Intermediate Hamiltonians for the field of an exponential charge

In the continuum in three dimensions, H = −½∇² + V(r) in atomic units, with V(r) = −1/r + (1/r + 0.02)e^(−0.04r). Bound the lowest level E with ℓ = 2 and with ℓ = 3, by splitting off a solvable Coulomb Hamiltonian H₀ and projecting the rest on N functions. Errors, in brackets, are relative to the binding energy.

Bounds are rounded outwards (lower ones down, upper ones up), and the Sturmians' κ and Z in the safe direction. Errors come from the printed numbers; those marked "under" are worst cases, rounded up.

Write H = H₀ + W with W > 0. By Cauchy–Schwarz, W ≥ Σ|i⟩(B⁻¹)ᵢⱼ⟨j| for any N functions, where Bᵢⱼ = ⟨i|1/W|j⟩. Bazley takes H₀'s lowest eigenstates, so the levels are bounded below by those of an N×N matrix, but capped at the first level of H₀ that is left out. Ritz's upper bound uses ⟨i|W|j⟩ in place of B⁻¹. Integrals and eigenvalues are enclosed in interval arithmetic, and errors are measured from the middle of a validated node count's interval. The tables give that matrix's lowest eigenvalue, the cap, and the resulting bounds.

For ℓ = 2, −0.0124879451 < E < −0.0124879450, and the next level is between −0.00991382 and −0.00991381. The base potential −1.05/r leaves W = 0.05/r + (1/r + 0.02)e^(−0.04r). H₀'s levels begin −49/800, −441/12800 and −0.02205, and its first two reduced radial functions are r³e^(−7r/20) and (1 − 7r/80)r³e^(−21r/80). In the first, ⟨1/W⟩ ≈ 12.1524, whose inverse 0.0822883 replaces ⟨W⟩ ≈ 0.102976. For N = 2, with normalized functions, B ≈ [[12.1524, −5.33655], [−5.33655, 32.0343]] and B⁻¹ ≈ [[0.0887832, 0.0147903], [0.0147903, 0.0336804]].
N | matrix's lowest | cap | lower | Ritz | lower, next level
1 | 0.02104 | −441/12800 | −0.0345 (176%) | 0.0418 (435%) | −0.0345 (248%)
2 | −0.00709 | −0.02205 | −0.0221 (77%) | −0.0037 (70%) | −0.0221 (123%)
3 | −0.011998 | −49/3200 | −0.0154 (23%) | −0.0112 (10%) | −0.01532 (55%)
4 | −0.0125005 | −9/800 | −0.012501 (0.10%) | −0.012450 (0.30%) | −0.01125 (13%)
6 | −0.012488274 | −49/7200 | −0.01248828 (0.0027%) | −0.01248779 (0.0012%) | −0.0099183 (0.045%)
The cap sets the lower bound on E at N = 1, 2 and 3.

The deeper base −1.4/r, tuned for N = 6, has the levels −49/450, −49/800 and −0.0392. In its lowest state, ⟨1/W⟩ ≈ 6.09946, whose inverse 0.163949 replaces ⟨W⟩ ≈ 0.198062. For N = 2, with normalized functions, B ≈ [[6.099462, −2.315642], [−2.315642, 13.97569]] and B⁻¹ ≈ [[0.174954, 0.0289883], [0.0289883, 0.0763559]].
N | matrix's lowest | cap | lower | Ritz | lower, next level
1 | 0.05506 | −49/800 | −0.0613 (391%) | 0.090 (821%) | −0.0613 (518%)
2 | 0.00199 | −0.0392 | −0.0392 (214%) | 0.0073 (158%) | −0.0392 (295%)
3 | −0.00920 | −49/1800 | −0.0273 (119%) | −0.0077 (38%) | −0.0273 (175%)
4 | −0.012017 | −0.02 | −0.0200 (60%) | −0.01166 (6.6%) | −0.0200 (102%)
6 | −0.01248794798 | −49/4050 | −0.0124879480 (0.000024%) | −0.012487926 (0.00015%) | −0.01210 (22%)
The cap sets the lower bound on E at N = 1, 2, 3 and 4.

Bound Coulomb states are not complete, but the Sturmians Sₙ, which are r³ e^(−κr) times Laguerre polynomials orthonormal in the weight 1/r, are. With a base −Z/r, they make H₀ + ½κ² diagonal, with entries κ(n + 3) − Z for n = 0, 1, …. Projecting W on Sₙ/r then proves E ≥ −½κ² if that diagonal plus B⁻¹ is positive, and no omitted entry is negative. Any Z ≥ 1 keeps W positive, and Z is taken about as large as the omitted entries allow. The Ritz column uses its own κ, at which −½κ² is its result. For N = 1, κ = 0.263 and Z = 1.05 give the entries −0.261 and 0.002, and B⁻¹ ≈ 0.821627 lifts the first to 0.56. For N = 2, κ = 0.21 and Z = 1.05 give the entries −0.42, −0.21 and 0. Then B ≈ [[1.304854, −0.1876342], [−0.1876342, 1.499188]], and the sum [[0.360415, 0.0976745], [0.0976745, 0.469252]] has determinant 0.16.
N | κ | Z | lower | Sturmian Ritz | time
1 | 0.263 | 1.05 | −0.0346 (177%) | −0.0088 (30%) | 40 ms
2 | 0.21 | 1.05 | −0.0221 (77%) | −0.0113 (9.5%) | 0.1 s
3 | 0.175 | 1.05 | −0.0154 (23%) | −0.01224 (2.0%) | 0.2 s
4 | 0.1580402 | 1.1 | −0.01248836 (0.0033%) | −0.012467 (0.17%) | 0.4 s
6 | 0.1580376231 | 1.42 | −0.01248794516 (under 2×10⁻⁶%) | −0.012487924 (0.00017%) | 0.5 s
From below, six Sturmians beat the best result with six bound states.

For ℓ = 3, −0.0108920604 < E < −0.0108920603, and the next level is between −0.00869286 and −0.00869285. With the base −1.05/r, H₀'s levels begin −441/12800, −0.02205 and −49/3200, and its first two reduced radial functions are r⁴e^(−21r/80) and (1 − 21r/400)r⁴e^(−21r/100). In the first, ⟨1/W⟩ ≈ 25.01007, whose inverse 0.0399839 replaces ⟨W⟩ ≈ 0.0500812. For N = 2, with normalized functions, B ≈ [[25.01007, −12.00314], [−12.00314, 64.27831]] and B⁻¹ ≈ [[0.0439201, 0.00820150], [0.00820150, 0.0170889]].
N | matrix's lowest | cap | lower | Ritz | lower, next level
1 | 0.00553 | −0.02205 | −0.0221 (103%) | 0.0157 (244%) | −0.0221 (154%)
2 | −0.00867 | −49/3200 | −0.0154 (41%) | −0.0065 (40%) | −0.01532 (76%)
3 | −0.0108568 | −9/800 | −0.01125 (3.3%) | −0.01047 (3.9%) | −0.01125 (29%)
4 | −0.0108920752 | −441/51200 | −0.010892076 (0.00014%) | −0.010892037 (0.00021%) | −0.008715 (0.25%)
6 | −0.01089207303 | −0.0055125 | −0.010892074 (0.00013%) | −0.010892048 (0.00011%) | −0.0086941 (0.014%)
The cap sets the lower bound on E at N = 1, 2 and 3.

The deeper base −1.4/r, tuned for N = 6, has the levels −49/800, −0.0392 and −49/1800. In its lowest state, ⟨1/W⟩ ≈ 11.44821, whose inverse 0.0873499 replaces ⟨W⟩ ≈ 0.103226. For N = 2, with normalized functions, B ≈ [[11.4482, −4.35153], [−4.35153, 23.9253]] and B⁻¹ ≈ [[0.0938373, 0.0170671], [0.0170671, 0.0449009]].
N | matrix's lowest | cap | lower | Ritz | lower, next level
1 | 0.02610 | −0.0392 | −0.0392 (260%) | 0.0420 (486%) | −0.0392 (351%)
2 | −0.00258 | −49/1800 | −0.0273 (151%) | 0.0008 (107%) | −0.0273 (214%)
3 | −0.00922 | −0.02 | −0.0200 (84%) | −0.0082 (25%) | −0.0200 (130%)
4 | −0.010737 | −49/3200 | −0.0154 (41%) | −0.01056 (3.0%) | −0.01532 (76%)
6 | −0.01089206489 | −0.0098 | −0.0108920649 (0.000042%) | −0.010892037 (0.00021%) | −0.00980 (13%)
The cap sets the lower bound on E at N = 1, 2, 3 and 4.

With Sturmians, the entries are κ(n + 4) − Z. For N = 1, κ = 0.21 and Z = 1.05 give the entries −0.21 and 0, and B⁻¹ ≈ 0.683092 lifts the first to 0.47. For N = 2, κ = 0.175 and Z = 1.05 give the entries −0.35, −0.175 and 0. Then B ≈ [[1.615594, −0.3431882], [−0.3431882, 1.952494]], and the sum [[0.292974, 0.113015], [0.113015, 0.357030]] has determinant 0.092.
N | κ | Z | lower | Sturmian Ritz | time
1 | 0.21 | 1.05 | −0.0221 (103%) | −0.0081 (26%) | 40 ms
2 | 0.175 | 1.05 | −0.0154 (41%) | −0.01018 (6.5%) | 0.1 s
3 | 0.15 | 1.05 | −0.01125 (3.3%) | −0.01078 (1.0%) | 0.2 s
4 | 0.14759463 | 1.18 | −0.010892088 (0.00025%) | −0.0108878 (0.039%) | 0.2 s
From below, these Sturmians don't beat the best result with six bound states.